Raising a lower bound with batches of operators: the valence electrons of AlN at 3.95 Å

AlN, with its nuclei 3.95 Å apart along z. We keep 8 electrons in 8 localized RHF/cc-pVDZ orbitals, and freeze the other 12. Filled in the mean field: 1 = s(N), 2 = px(N), 3 = py(N), 4 = s(Al). Empty: 5 = pz(N), 6 = px(Al), 7 = py(Al), 8 = pz(Al).

Let a_p and b_p remove an up and a down electron from orbital p, and E_pq = a_p†a_q + b_p†b_q. Then H = Σ h_pq E_pq + ½ Σ (pq|rs) (E_pq E_rs − δ_qr E_ps) is defined by these rounded integrals, with h_pq = h_qp and (pq|rs) = (qp|rs) = (rs|pq). Any others are set to zero. That can drop small repulsion integrals, apart from their mean field, which we add to h. With that and the rounding, this H is only a model of the active space. Energies are in millihartree.
h11 = −3802, h22 = −3087, h33 = −3087, h44 = −1682, h55 = −3408, h66 = −1555, h77 = −1555, h88 = −1501, h14 = −6, h15 = 29, h18 = 74, h26 = 497, h37 = 497, h45 = 21, h48 = −145
(11|11) = 668, (11|22) = 590, (11|33) = 590, (11|44) = 132, (11|55) = 672, (11|66) = 169, (11|77) = 169, (11|88) = 148, (22|22) = 563, (22|33) = 508, (22|44) = 141, (22|55) = 574, (22|66) = 176, (22|77) = 169, (22|88) = 153, (33|33) = 563, (33|44) = 141, (33|55) = 574, (33|66) = 169, (33|77) = 176, (33|88) = 153, (44|44) = 366, (44|55) = 133, (44|66) = 307, (44|77) = 307, (44|88) = 320, (55|55) = 731, (55|66) = 169, (55|77) = 169, (55|88) = 150, (66|66) = 290, (66|77) = 259, (66|88) = 268, (77|77) = 290, (77|88) = 268, (88|88) = 314
(12|12) = 119, (13|13) = 119, (15|15) = 137, (16|16) = 10, (17|17) = 10, (23|23) = 27, (24|24) = 4, (25|25) = 31, (26|26) = 48, (27|27) = 3, (28|28) = 2, (34|34) = 4, (35|35) = 31, (36|36) = 3, (37|37) = 48, (38|38) = 2, (46|46) = 64, (47|47) = 64, (48|48) = 67, (56|56) = 3, (57|57) = 3, (67|67) = 15, (68|68) = 16, (78|78) = 16
(11|15) = −3, (11|18) = −20, (11|26) = −135, (11|37) = −135, (11|45) = −5, (11|48) = 26, (11|58) = 4, (22|18) = −17, (22|26) = −124, (22|37) = −109, (22|45) = −4, (22|48) = 24, (22|58) = 3, (33|18) = −17, (33|26) = −109, (33|37) = −124, (33|45) = −4, (33|48) = 24, (33|58) = 3, (44|15) = −13, (44|18) = 3, (44|26) = 44, (44|37) = 44, (44|45) = 4, (44|48) = −4, (44|58) = 2, (55|15) = 4, (55|18) = −20, (55|26) = −131, (55|37) = −131, (55|45) = −5, (55|48) = 27, (55|58) = 5, (66|15) = −11, (66|26) = 29, (66|37) = 23, (66|45) = 3, (66|48) = 4, (66|58) = 2, (77|15) = −11, (77|26) = 23, (77|37) = 29, (77|45) = 3, (77|48) = 4, (77|58) = 2, (88|15) = −17, (88|18) = 3, (88|26) = 31, (88|37) = 31, (88|45) = 2, (88|48) = 8
(12|16) = −35, (12|28) = −4, (12|46) = 3, (12|68) = 3, (13|17) = −35, (13|38) = −4, (13|47) = 3, (13|78) = 3, (15|26) = −4, (15|37) = −4, (15|48) = −5, (15|58) = −4, (18|26) = 6, (18|37) = 6, (23|27) = −8, (23|36) = −8, (23|67) = 4, (24|46) = 16, (25|56) = −9, (26|37) = 41, (26|45) = 2, (26|48) = −5, (27|36) = 3, (27|67) = 3, (28|46) = 2, (28|68) = 4, (34|47) = 16, (35|57) = −9, (36|67) = 3, (37|45) = 2, (37|48) = −5, (38|47) = 2, (38|78) = 4, (46|68) = 2, (47|78) = 2

E₀ is the lowest energy of this finite-basis H for 8 electrons with total spin 0. ⟨H⟩ is linear in the moments γ_pq = ⟨E_pq⟩ and Γ(pq|rs) = ⟨E_pq E_rs⟩ − δ_qr γ_ps, the spin-free one- and two-electron reduced density matrices (RDMs). As H is real, we can take the state to be real, with γ_pq = γ_qp and Γ(pq|rs) = Γ(rs|pq) = Γ(qp|sr). Minimizing ⟨H⟩ over all values of the moments that meet a chosen set of necessary conditions is a semidefinite program, and gives a lower bound (the variational 2-RDM method, or bootstrap).

Our operators are the excitations E_pq, the triplet excitations M_pq = √6 b_p†a_q, the singlet pairs S_pq = b_q a_p + b_p a_q, the triplet pairs T_pq = √6 a_q a_p, the hole pairs S† and T†, and c_p = √2 a_p and c†. The square roots only clear fractions. Averaging a state over all directions of its spin leaves γ and Γ unchanged, so we always do so, for trial states too. Then γ and Γ determine the averages of our operators' products.

The N-representability conditions that we impose are:
- Sum rules, two for the number of electrons and one for the total spin: Σ γ_pp = 8, Σ_r Γ(pq|rr) = 7γ_pq and Σ_r Γ(pr|rq) = −2γ_pq.
- Box bounds: 0 ≤ γ_pp ≤ 2, 0 ≤ Γ(pp|qq) ≤ 4, and any other γ is within ±1 and Γ within ±2.
- ⟨A†A⟩ ≥ 0 for each single operator A above.
- The square O†O has ⟨O†O⟩ ≥ 0 for every real combination O of the operators in a chosen basis, so that their moment matrix ⟨A†B⟩ is positive semidefinite. It has a block for each type of operator, and the constant 1 counts as type E. Complete blocks give the P (S, T), Q (S†, T†) and G (E, M) conditions.

This H is small enough to diagonalize, so we do that first. To make a trial state, we take the main kets of the exact lowest state, and optimize and round their amplitudes. This trial state, which we don't normalize, gives an upper bound. In its kets, pq creates the singlet pair a_p†b_q† + a_q†b_p†, and pp creates a_p†b_p†.
ψ = 20|11 23 44 58⟩ − 6|11 23 44 55⟩ − 5|11 27 44 58⟩ − 5|11 36 44 58⟩ − 3|11 23 58 66⟩ − 3|11 23 58 77⟩ − |11 23 44 88⟩ + |11 23 55 66⟩ + |11 23 55 77⟩ − |11 27 44 55⟩ + |11 27 58 66⟩ − |11 36 44 55⟩ + |11 36 58 77⟩ + |11 44 55 67⟩ + |11 44 58 67⟩
Its energy is U ≈ −13446.311. The orbitals hold 2.00, 0.94, 0.94, 1.91, 1.04, 0.10, 0.10 and 0.96 electrons, each rounded separately. By the gap we mean U minus the lower bound, and by a gain or loss a rise or fall of the lower bound. We also solve with complete blocks beforehand, and use that bound and E₀ to judge our progress and decide when to stop.

We start from 81 operators, and add 12 by a quick search that, after each solve, takes the candidate with the highest estimated gain per operator. That gives this basis:
Complete blocks: c, c†
Block E: 1, E11, E12, E13, E15, E18, E22, E26, E33, E37, E44, E45, E46, E47, E48, E51, E55, E62, E64, E66, E73, E74, E77, E84, E88
Block M: M11, M15, M18, M22, M26, M33, M37, M44, M48, M51, M55, M62, M66, M73, M77, M84, M88
Block S: S11, S15, S22, S26, S33, S37, S44, S48, S55, S58, S66, S77, S88
Block S†: S11†, S15†, S18†, S22†, S26†, S33†, S37†, S44†, S48†, S55†, S66†, S77†, S88†
Block T: T15, T18, T26, T37, T48
Block T†: T15†, T26†, T37†, T48†
The bound is then −13623.8.

For a large molecule, one solve for each operator is too slow, so here we add batches of up to 9. A candidate is an operator or small group that would give its block a negative eigenvalue at the minimizer, and its square is that of the lowest eigenvector. In each round we shortlist up to 80 candidates, by cheap estimates that use ψ. Choices are made before rounding, and ties or very near ties are broken arbitrarily. Gains, losses and computed bounds follow from the rounded gaps, so a very small gain or loss shows as zero. Moments, matrix entries, weights and other diagnostics are each rounded from unrounded values, so they can disagree in the last digits, or show as zero when small. Numbers are computed in floating point unless they are called proved. Proved bounds are rounded outwards, and the windows between them come from the printed numbers. By the minimizer we mean the optimal moments, taken near their analytic centre if they aren't unique.

If a square averages to −v at the minimizer, forcing it up to zero should raise the bound by about kv²/2, where k is its stiffness. A new operator often gains more than that, since it allows other squares too. One extra solve gives the stiffness of every square: 1/k = gᵀ(∇²Φ)⁻¹g, where g is the gradient of that average with respect to the independent moments, and Φ = −μ Σ log det is the interior-point solver's barrier, summed over the blocks and scalar inequalities, at the central path's point with μ = gap/200.

Candidates can overlap, if they push the minimizer the same way. With C_ij = g_iᵀ(∇²Φ)⁻¹g_j, the overlap of two is C_ij/√(C_ii C_jj), and a batch's joint estimate is the maximum of w·v − wᵀCw/2 over weights w ≥ 0. We fill batches in several ways: by violation per operator, by estimate per operator, by whatever adds most to the joint estimate per operator, and by estimate within each of the two most promising blocks, if that gives a full batch that is new. To offset the factors √6, we divide the violations in blocks M, T and T† by 3 before comparing them. We then solve again for each batch and keep the best. The gains of single candidates and pairs are shown only for comparison, and the pairs are mostly those with the lowest and highest overlaps.

The dual solution is a certificate: it writes ⟨H⟩ as the bound plus nonnegative terms, such as weighted squares. A term's slack is its value in ψ, so the slacks add up to the gap and show where the bound, or ψ, falls short. In a tight certificate, an operator's square can therefore have a large weight only if the operator nearly annihilates ψ. A certificate's split into squares isn't unique, so squares that we quote in different places can come from different splits.

Round 1. The gap is 177.5.
Terms with most slack, taking at most one from each block: the square of S48 − 0.07 S44 − 0.05 S88 + … with weight 51 has 48; the square of c8 + 0.77 c5 + 0.18 c4 + 0.07 c1 with weight 19 has 23; the square of M44 + 0.74 M88 + 0.47 M66 + 0.47 M77 + … with weight 48 has 17.
The candidates in any of the batches:
add | lowest eigenvector of the enlarged matrix | eigenvalue −v | eigenvector's square in ψ | k | kv²/2 | gain
E23, E67 | 0.7 E23 + 0.7 E67 | −0.55 | 1.1 | 32 | 4.8 | 2.7
E32, E76 | 0.7 E32 + 0.7 E76 | −0.55 | 1.1 | 32 | 4.8 | 2.7
E42 | 0.8 E46 + 0.6 E42 + 0.1 E64 + 0.03 E12 | −0.59 | 0.006 | 100 | 17 | 29.3
E43 | 0.8 E47 + 0.6 E43 + 0.1 E74 + 0.03 E13 | −0.59 | 0.006 | 100 | 17 | 29.3
E58 | 0.7 E58 + 0.4 E22 + 0.4 E33 − 0.4 E44 + … | −2.1 | 0.78 | 2.3 | 5.1 | 6.8
E85 | 0.6 E85 + 0.4 E22 + 0.4 E33 − 0.4 E44 + … | −1.9 | 0.80 | 2.5 | 4.5 | 11.5
E86 | 0.6 E86 + 0.6 E12 + 0.5 E46 + 0.1 E64 | −0.28 | 0.025 | 38 | 1.5 | 2.6
M45 | 0.7 M45 + 0.6 M48 + 0.2 M44 − 0.2 M55 + … | −2.9 | 0.20 | 0.17 | 0.7 | 0.2
M58 | 0.7 M58 − 0.3 M22 − 0.3 M33 + 0.3 M55 + … | −3.0 | 0.35 | 0.30 | 1.4 | 5.0
M85 | 0.7 M85 + 0.4 M88 + 0.3 M44 − 0.3 M22 + … | −2.4 | 0.33 | 0.28 | 0.8 | 5.9
S18 | 0.6 S88 + 0.6 S18 + 0.4 S15 − 0.2 S55 + … | −0.22 | 0.47 | 54 | 1.3 | 2.2
S25, S28 | 0.8 S25 + 0.6 S28 | −1.7 | 0.33 | 0.55 | 0.8 | 0.0
S25, S56 | 0.9 S25 − 0.5 S56 | −0.33 | 0.48 | 62 | 3.4 | 2.1
S28, S68 | 0.9 S68 + 0.5 S28 | −0.36 | 0.057 | 110 | 7.1 | 8.6
S35, S57 | 0.9 S35 − 0.5 S57 | −0.33 | 0.48 | 62 | 3.4 | 2.1
S38, S78 | 0.9 S78 + 0.5 S38 | −0.36 | 0.057 | 110 | 7.1 | 8.6
S14† | 0.6 S14† + 0.4 S44† + 0.4 S48† + 0.3 S11† + … | −0.12 | 0.027 | 0.42 | <0.1 | 0.4
S45† | 0.7 S48† − 0.6 S45† + 0.3 S44† − 0.1 S55† + … | −1.3 | 0.03 | 0.75 | 0.6 | 0.0
S58† | 0.7 S55† − 0.6 S58† + 0.4 S88† + 0.2 S48† + … | −1.0 | 0.46 | 10 | 5.0 | 11.1
Some pairs of them:
one | other | overlap | gain from both
E23, E67 | E32, E76 | 0.93 | 3.6
E32, E76 | E86 | 0.05 | 4.7
E42 | E43 | −0.16 | 55.6
E58 | E85 | 0.98 | 31.3
The batches:
filled by | candidates | sum of estimates | joint estimate | gain
most violated | E58; E85; S45†; M58; S58†; M45; S25, S28; M85 | 18.9 | 11 | 34.9
highest estimates | E42; E43; E58; S58†; E85; S28, S68; S38, S78 | 62.8 | 92 | 104.7
best joint estimate | E42; E43; S28, S68; S38, S78; E58; S58†; S14† | 58.3 | 95 | 89.3
block E only | E42; E43; E58; E85; E23, E67; E32, E76; E86 | 54.7 | 51 | 89.8
block S only | S28, S68; S38, S78; S25, S56; S35, S57; S18 | 22.3 | 20 | 21.4
We keep E42, E43, E58, E85, S28, S38, S68, S78 and S58†.

Round 2. The gap is 72.8.
Slack in each block or other part of the certificate, leaving out any that rounds to zero: single operators 3, E 25, M 5, S 32, S† 2, T 6.
Terms with most slack: the square of S48 − 0.27 S88 − 0.1 S44 + 0.05 S58 + … with weight 24 has 23; the square of E44 + 0.87 E88 + 0.76 E66 − 2.37 + … with weight 212 has 11.
The candidates in any of the batches:
add | eigenvector | −v | in ψ | k | kv²/2 | gain
E24 | 0.9 E46 + 0.4 E42 + 0.3 E24 + 0.2 E64 + … | −0.094 | 0.12 | 66 | 0.3 | 0.5
E34 | 0.9 E47 + 0.4 E43 + 0.3 E34 + 0.2 E74 + … | −0.094 | 0.12 | 66 | 0.3 | 0.5
E34, E83, E87 | 0.8 E47 + 0.4 E87 + 0.3 E83 + 0.3 E43 + … | −0.37 | 0.063 | 78 | 5.3 | 4.8
E54 | 0.6 E55 + 0.6 E54 + 0.3 E45 − 0.3 E44 + … | −0.46 | 0.37 | 3.7 | 0.4 | 1.7
E68 | 0.8 E12 + 0.6 E68 + 0.2 E64 + 0.1 E46 | −0.14 | 0.33 | 34 | 0.3 | 0.5
E78 | 0.8 E13 + 0.6 E78 + 0.2 E74 + 0.1 E47 | −0.14 | 0.33 | 34 | 0.3 | 0.5
E82, E86 | 0.8 E46 + 0.4 E86 + 0.3 E82 + 0.2 E42 + … | −0.33 | 0.027 | 79 | 4.3 | 4.2
E83, E87 | 0.8 E47 + 0.4 E87 + 0.3 E83 + 0.2 E43 + … | −0.33 | 0.027 | 79 | 4.3 | 4.2
E86 | 0.8 E46 + 0.5 E86 + 0.4 E42 + 0.2 E64 + … | −0.22 | 0.017 | 67 | 1.6 | 2.0
E87 | 0.8 E47 + 0.5 E87 + 0.4 E43 + 0.2 E74 + … | −0.22 | 0.017 | 67 | 1.6 | 2.0
M45 | 0.7 M45 + 0.5 M44 − 0.4 M55 + 0.2 M22 + … | −1.7 | 0.21 | 0.15 | 0.2 | 0.8
S12 | S68 + 0.3 S28 + 0.03 S12 | −0.0010 | 0.021 | 2600 | <0.1 | 0.0
S13 | S78 + 0.3 S38 + 0.03 S13 | −0.0010 | 0.021 | 2600 | <0.1 | 0.0
S24 | S68 + 0.3 S24 + … | −0.11 | 0.13 | 69 | 0.4 | 1.0
S25 | 0.8 S68 − 0.6 S25 − 0.04 S28 | −0.19 | 0.18 | 0.19 | <0.1 | 0.0
S34 | S78 + 0.3 S34 + … | −0.11 | 0.13 | 69 | 0.4 | 1.0
S35 | 0.8 S78 − 0.6 S35 − 0.04 S38 | −0.19 | 0.18 | 0.19 | <0.1 | 0.0
S45 | 0.8 S55 + 0.6 S45 + 0.1 S48 + 0.08 S22 + … | −0.71 | 0.40 | 1.0 | 0.3 | 0.8
S46 | 0.7 S46 + 0.5 S68 + 0.4 S28 | −0.35 | 0.075 | 55 | 3.4 | 2.2
S47 | 0.7 S47 + 0.5 S78 + 0.4 S38 | −0.35 | 0.075 | 55 | 3.4 | 2.2
S14† | 0.7 S14† + 0.5 S15† + 0.3 S11† + 0.3 S44† + … | −0.23 | 0.045 | 0.16 | <0.1 | 0.5
S45† | 0.7 S44† − 0.6 S45† − 0.3 S55† + 0.2 S58† + … | −0.77 | 0.13 | 0.55 | 0.2 | 0.5
T18† | 0.9 T18† + 0.2 T26† + 0.2 T37† − 0.2 T15† + … | −0.15 | 0.22 | 35 | 0.4 | 0.9
Some pairs of them:
one | other | overlap | gain from both
E68 | S46 | 0.13 | 2.6
E86 | S46 | 0.78 | 2.7
E87 | S47 | 0.78 | 2.7
S34 | S47 | −0.30 | 3.3
The batches:
filled by | candidates | sum of estimates | joint estimate | gain
most violated | S45†; S45; M45; E54; S46; S47; S14†; E86; E87 | 11.1 | 5.5 | 6.4
highest estimates | S46; S47; E82, E86; E83, E87; S24; S34; T18† | 16.6 | 8.3 | 6.5
best joint estimate | S46; S24; E34, E83, E87; E24; E82, E86; E54 | 14.1 | 10 | 8.7
block E only | E82, E86; E83, E87; E54; E68; E78; E24; E34 | 10.2 | 10 | 9.1
block S only | S46; S47; S24; S34; S45; S25; S35; S12; S13 | 7.9 | 7.2 | 4.9
We keep E24, E34, E54, E68, E78, E82, E83, E86 and E87.

Round 3. The gap is 63.7.
The candidates in any of the batches:
add | eigenvector | −v | in ψ | k | kv²/2 | gain
E14 | 0.7 E14 + 0.4 E15 + 0.2 E18 − 0.2 E66 + … | −0.11 | 0.13 | 0.33 | <0.1 | 0.7
E16 | 0.7 E16 − 0.6 E12 + 0.4 E46 + 0.08 E42 + … | −0.091 | 0.0013 | 0.63 | <0.1 | 0.9
E17 | 0.7 E17 − 0.6 E13 + 0.4 E47 + 0.08 E43 + … | −0.091 | 0.0013 | 0.63 | <0.1 | 0.9
E21 | 0.9 E46 + 0.3 E42 + 0.2 E64 + 0.05 E21 + … | −0.0021 | 0.013 | 6100 | <0.1 | 0.1
E23, E32, E67 | 0.7 E67 + 0.6 E23 + 0.4 E32 | −0.27 | 1.0 | 10 | 0.4 | 0.2
E27, E67 | 0.8 E67 + 0.6 E27 | −0.084 | 0.11 | 47 | 0.2 | 0.1
E28 | 0.7 E28 + 0.5 E68 + 0.3 E46 + 0.2 E42 + … | −0.024 | 0.63 | 35 | <0.1 | 0.0
E31 | 0.9 E47 + 0.3 E43 + 0.2 E74 + 0.05 E31 + … | −0.0021 | 0.013 | 6100 | <0.1 | 0.1
E38 | 0.7 E38 + 0.5 E78 + 0.3 E47 + 0.2 E43 + … | −0.024 | 0.63 | 35 | <0.1 | 0.0
M45 | 0.7 M45 + 0.6 M44 − 0.2 M66 − 0.2 M77 + … | −0.91 | 0.077 | 0.11 | <0.1 | 0.5
M58 | 0.8 M58 − 0.2 M26 − 0.2 M37 − 0.2 M22 + … | −0.28 | 0.076 | 0.072 | <0.1 | 0.2
S12 | S68 + 0.3 S28 + 0.04 S12 | −0.0015 | 0.022 | 2100 | <0.1 | 0.0
S13 | S78 + 0.3 S38 + 0.04 S13 | −0.0015 | 0.022 | 2100 | <0.1 | 0.0
S23, S27, S36, S67 | 0.8 S67 + 0.4 S23 + 0.3 S27 + 0.3 S36 | −0.67 | 0.16 | 37 | 8.3 | 18.7
S23, S67 | 0.8 S67 + 0.6 S23 | −0.50 | 0.80 | 12 | 1.5 | 1.5
S25 | 0.9 S68 − 0.5 S25 − 0.2 S28 | −0.13 | 0.13 | 0.24 | <0.1 | 0.0
S35 | 0.9 S78 − 0.5 S35 − 0.2 S38 | −0.13 | 0.13 | 0.24 | <0.1 | 0.0
S46 | 0.8 S68 + 0.5 S28 − 0.2 S46 | −0.0055 | 0.062 | 410 | <0.1 | 0.0
S47 | 0.8 S78 + 0.5 S38 − 0.2 S47 | −0.0055 | 0.062 | 410 | <0.1 | 0.0
S14† | 0.7 S14† + 0.5 S11† + 0.3 S44† − 0.2 S55† + … | −0.15 | 0.018 | 0.11 | <0.1 | 0.4
S45† | 0.7 S44† − 0.6 S45† − 0.4 S55† + 0.1 S66† + … | −0.42 | 0.042 | 0.50 | <0.1 | 0.2
T18† | T18† + 0.3 T48† + 0.1 T15† + … | −0.025 | 0.011 | 64 | <0.1 | 0.1
Some pairs of them:
one | other | overlap | gain from both
E14 | S14† | 0.76 | 0.9
E17 | S14† | −0.43 | 1.4
E23, E32, E67 | S23, S67 | 0.31 | 1.5
M58 | S23, S27, S36, S67 | 0.00 | 18.9
The batches:
filled by | candidates | sum of estimates | joint estimate | gain
most violated | S45†; M45; S23, S67; S14†; S25; S35; E14; M58 | 1.5 | 1.5 | 2.5
highest estimates | S23, S27, S36, S67; E23, E32, E67; M45; S45† | 8.7 | 8.6 | 19.0
best joint estimate | S23, S27, S36, S67; T18†; M45; E27, E67; S45† | 8.5 | 8.7 | 19.3
block S only | S23, S27, S36, S67; S46; S47; S12; S13; S25 | 8.3 | 8.5 | 18.8
block E only | E23, E32, E67; E21; E31; E28; E38; E16; E17 | 0.4 | 0.4 | 2.2
We keep E27, E67, M45, S23, S27, S36, S67, S45† and T18†.

Round 4. The gap is 44.4.
Terms with most slack: the square of E44 + 0.82 E88 + 0.79 E66 − 2.61 + … with weight 329 has 14; the square of S88 + 0.31 S66 + 0.31 S77 + 0.31 S44 + … with weight 28 has 5.
The candidates in any of the batches:
add | eigenvector | −v | in ψ | k | kv²/2 | gain
E16 | 0.7 E16 − 0.7 E12 + 0.3 E46 + 0.1 E68 + … | −0.085 | 0.011 | 1.2 | <0.1 | 1.5
E17 | 0.7 E17 − 0.7 E13 + 0.3 E47 + 0.1 E78 + … | −0.085 | 0.011 | 1.2 | <0.1 | 1.5
E21 | E46 + 0.2 E64 + 0.2 E86 + 0.08 E21 + … | −0.0052 | 0.019 | 900 | <0.1 | 0.1
E23 | 0.9 E67 + 0.4 E23 − 0.2 E27 | −0.057 | 0.52 | 25 | <0.1 | 0.0
E28 | 0.9 E46 + 0.3 E28 + 0.3 E86 − 0.2 E42 + … | −0.022 | 0.070 | 77 | <0.1 | 0.1
E31 | E47 + 0.2 E74 + 0.2 E87 + 0.08 E31 + … | −0.0052 | 0.019 | 910 | <0.1 | 0.1
E32, E76 | 0.9 E76 + 0.4 E32 − 0.2 E67 − 0.2 E27 | −0.078 | 0.44 | 28 | 0.1 | 0.1
E38 | 0.9 E47 + 0.3 E38 + 0.3 E87 − 0.2 E43 + … | −0.022 | 0.070 | 76 | <0.1 | 0.1
E52 | 0.8 E46 − 0.5 E52 + 0.2 E42 + 0.1 E64 + … | −0.20 | 0.11 | 1.3 | <0.1 | 0.0
E53 | 0.8 E47 − 0.5 E53 + 0.2 E43 + 0.1 E74 + … | −0.20 | 0.11 | 1.3 | <0.1 | 0.0
M54 | 0.7 M44 − 0.4 M15 − 0.3 M48 − 0.1 M54 + … | −0.044 | 0.15 | 26 | <0.1 | 0.1
M58 | 0.8 M58 + 0.4 M48 − 0.1 M22 − 0.1 M33 + … | −0.41 | 0.054 | 0.15 | <0.1 | 0.4
S45 | 0.5 S66 + 0.5 S77 + 0.4 S45 + 0.3 S48 + … | −0.19 | 0.22 | 2.3 | <0.1 | 0.1
S56 | 0.8 S28 + 0.5 S56 + 0.2 S68 | −0.11 | 0.28 | 0.14 | <0.1 | 0.0
S57 | 0.8 S38 + 0.5 S57 + 0.2 S78 | −0.11 | 0.28 | 0.14 | <0.1 | 0.0
S14† | 0.7 S14† + 0.3 S11† + 0.3 S45† + 0.3 S44† + … | −0.10 | 0.064 | 0.14 | <0.1 | 0.3
T45† | 0.7 T45† + 0.7 T15† − 0.03 T48† + … | −0.091 | 0.066 | 13 | 0.1 | 0.2
Some pairs of them:
one | other | overlap | gain from both
E16 | S14† | −0.44 | 1.8
E17 | E38 | 0.00 | 1.6
E23 | E32, E76 | 0.66 | 0.1
E31 | E38 | 0.57 | 0.2
The batches:
filled by | candidates | sum of estimates | joint estimate | gain
most violated | E52; E53; S45; M58; S56; S57; S14†; E16; E17 | 0.0 | 0.2 | 4.0
highest estimates | T45†; E32, E76; S45; E23; E53; E52; M54; E28 | 0.2 | 0.3 | 0.6
best joint estimate | T45†; E32, E76; S45; E53; E52; M58; E28; E38 | 0.2 | 0.3 | 0.9
block E only | E32, E76; E23; E53; E52; E28; E38; E31; E21 | 0.1 | 0.2 | 0.6
We keep E16, E17, E52, E53, M58, S45, S56, S57 and S14†.

With 36 operators added, the bound is −13486.7 and the gap is 40.4. We stop here, because little is left to gain in this way.

To judge what completing one block would gain, we can add up kv²/2 over the negative eigenvectors that it would have at the last minimizer:
block | lowest eigenvalue | Σ kv²/2 | gain
E | −0.12 | 0.1 | 1.1
M | −0.28 | 0.1 | 0.9
S | −0.046 | <0.1 | 0.2
S† | −0.036 | <0.1 | 0.6
T | −0.33 | 0.7 | 1.2
T† | −0.14 | <0.1 | 0.2
Completing every block, which gives all of P, Q and G, would leave a gap of 37.0. Adding the T1 and T2 conditions as well, ⟨O†O + OO†⟩ ≥ 0 for every cubic O, would leave 25.61.

The sum-of-squares certificate for the conditions that we chose, rounded to rational numbers and verified in exact arithmetic, proves E₀ ≥ −13486.7. These are some of its main squares:
weight | operator | slack
416 | E44 + 0.84 E88 + 0.8 E66 − 2.8 + … | 13.1
132 | S11† + 0.26 S55† + 0.23 S22† + 0.23 S33† + … | 0.6
98 | M44 + 0.94 M22 + 0.94 M33 + 0.91 M66 + … | 0.2
85 | E47 + 0.29 E43 + 0.22 E74 + 0.04 E34 + … | 1.0
85 | E46 + 0.29 E42 + 0.22 E64 + 0.04 E24 + … | 1.0
11 | M66 + 0.99 M77 + 0.87 M88 + 0.82 M22 + … | 0.3
Since S11† puts an electron into the nearly full s(N), it nearly annihilates ψ, and its square averages to about 0 there.
The sum M22 + M33 is √6 times the spin-lowering operator of px(N) and py(N) together, whose spins largely cancel: its square averages to 0.32 in ψ, against 2.8 for M22 alone.
To see why E47 and E74 go together, note that E47|11 23 58 77⟩ = E74|11 23 44 58⟩. These kets have amplitudes −3 and 20 in ψ, so they cancel in E47 + 0.15 E74. Its square averages to 0.0036 in ψ, against 0.045 for E47 alone.

With the trial state, we have proved −13486.7 ≤ E₀ ≤ −13446.3, a window of 40.4. Our earlier diagonalization gave E₀ ≈ −13451.4, so the lower bound is off by 35.3 and the upper by 5.1.